The C2–C3 spin correlation in 2-fluorothiophene from energy bounds alone

2-Fluorothiophene, C₄H₃FS, is the planar ring S–C(F)–CH–CH–CH, numbered 1 to 5 in that order, with F6 on C2. The ring atoms lie on a circle in the yz plane, with z pointing from its centre to S1 and numbers increasing from +z towards +y, and outside bonds are radial. It has S1–C2 = 1.73, C2–C3 = 1.38, C3–C4 = 1.42, C4–C5 = 1.38, C5–S1 = 1.72, C2–F6 = 1.32 and C–H = 1.09 Å. Ĥ is the Coulomb Hamiltonian of 8 π electrons (44 more are frozen) in 6 orbitals: π₁² π₂² π₃² π₄² of Hartree–Fock (RHF) in cc-pVDZ, and the 2 virtual π combinations closest to the STO-3G space. Its rounded integrals define a finite-basis problem, not the continuum one. Energies are in mEh, with totals counted from E(RHF) = −650.146 Eh. The Fock levels are π₁ −720 (85% on F6), π₂ −527 (32% on S1), π₃ −355 (53% on S1), π₄ −330 (37% on C5), π₅ 206 (33% on C2) and π₆ 345 (37% on C4). Percentages are uncertified weights of orbitals on atoms and, below, of vectors in excitations i → a of the RHF determinant (only the largest are listed).

ψ is the lowest of 105 ¹A′ states (in Cs), and A is the C2–C3 spin correlation, the scalar product of the π spins on the two atoms. Operators are projected on these states. Atomic orbitals are the valence STO-3G functions, projected on the active orbitals and Löwdin-orthogonalized. Enclose ⟨A⟩ in ψ from the concavity of the lowest energy of Ĥ + λA, using a sharp floor under the second level and these trial states, found anew at each λ in fixed orbitals: Ritz vectors in the Hartree–Fock determinant's Krylov spaces. Bounds are rounded outwards. Widths are taken from the printed bounds; other table entries, intermediate steps and diagnostics use unrounded values.

As exceptions, the worked example's bounds on ⟨A⟩, its δ, each λ* and ratios quoted in the text come from the printed numbers. The Ritz bound U is rounded up, and Temple's L down.

The RHF value is −0.236. A's spectrum lies between A₋ = −0.75 and A₊ = 0.25. With ψ as a trial state, the lowest ¹A′ level of Ĥ + λ(A + 0.24) obeys E₀(λ) ≤ E₀(0) + λ(⟨A⟩ + 0.24). So ⟨A⟩ is enclosed by a Ritz bound U ≥ E₀(0) and Temple's L = E − σ²/(β − E) ≤ E₀(±λ), where E and σ are a trial state's mean energy and spread. β is the second level (at λ = 0, 55% π₃ → π₅) rounded down, and is proved by an untimed Cholesky factorization after lifting the lowest state. λ is in mEh.

Krylov 4 (4 functions) has U = −46.54. At λ = 50, L = −51.896 − 19.452²/(256 + 51.896) ≈ −53.13, so ⟨A⟩ ≥ −0.24 + (−53.13 + 46.54)/50 ≈ −0.372. At λ = −50, L = −42.519 − 17.704²/(237 + 42.519) ≈ −43.7, so ⟨A⟩ ≤ −0.24 + (−46.54 + 43.64)/50 ≈ −0.298.
λ | E | σ | β | L | ⟨A⟩
−200 | −38.59 | 31.5 | 201 | −42.74 | ≤ −0.259
−100 | −39.83 | 20.3 | 226 | −41.38 | ≤ −0.291
−50 | −42.52 | 17.7 | 237 | −43.64 | ≤ −0.298
−20 | −44.77 | 17.3 | 244 | −45.82 | ≤ −0.276
−10 | −45.63 | 17.4 | 246 | −46.68 | ≤ −0.226
0 | −46.54 | 17.6 | 247 | −47.60 | –
10 | −47.51 | 17.8 | 249 | −48.58 | ≥ −0.444
20 | −48.52 | 18.1 | 251 | −49.63 | ≥ −0.395
50 | −51.90 | 19.5 | 256 | −53.13 | ≥ −0.372
100 | −58.58 | 22.5 | 263 | −60.16 | ≥ −0.377
200 | −75.85 | 29.5 | 268 | −78.38 | ≥ −0.400

Summed over excited states, the uncertified curvature −E₀″(0) is χ = 2×0.207²/295 (55% π₃ → π₅) + 2×0.0864²/473 (79% π₃ → π₆) + 2×0.110²/671 (39% π₁ → π₅) + 2×0.131²/720 (55% π₄² → π₅ π₆) + … ≈ 0.000583. If the uncertainty δ = U − L(0) = 1.06 and χ stayed constant, ±λ would give a width of 2δ/λ + χλ, which is least, 0.070, at λ* = √(2.12/0.000583) ≈ 60. Of the actual 0.074, rounding aside, about 46% comes from the errors of L, 40% from curvature and the rest from the error of U. Upper bounds E cannot replace L: doing so at λ = ±2 would claim [−0.33430, −0.33324], and miss the true −0.33465.

For each trial space, trying round λ in a range set by λ*, the excitation gap and A's spread, and with the width in units of 0.0989, the distance from RHF's −0.2357 to the uncertified true −0.3346:
trial | dimension | ms each | δ | λ* | best λ tried | lower | upper | width
RHF | 1 | <0.1 | 150 | 720 | ±500 | A₋ | A₊ | 10
Krylov 2 | 2 | 0.3 | 19 | 260 | ±200 | −0.52 | −0.18 | 3.4
Krylov 4 | 4 | 0.5 | 1.1 | 60 | ±50 | −0.372 | −0.298 | 0.75
Krylov 6 | 6 | 0.7 | 0.094 | 18 | ±20 | −0.346 | −0.324 | 0.22
Krylov 8 | 8 | 0.9 | 0.0098 | 5.8 | ±5 | −0.3382 | −0.3312 | 0.071
Krylov 12 | 12 | 1 | 5.8×10⁻⁵ | 0.45 | ±0.5 | −0.33491 | −0.33438 | 0.0054

From Krylov 4 to Krylov 12, δ shrinks 19000-fold and the width 140-fold. The RHF value, −0.235741, is first excluded by Krylov 4, and Krylov 12 proves that correlation in this space lowers ⟨A⟩ by 0.09863 to 0.09917. ⟨A⟩ is negative, as Krylov 2 is the first to prove. Since separable states of two orbitals cannot go below −1/4, these two are entangled.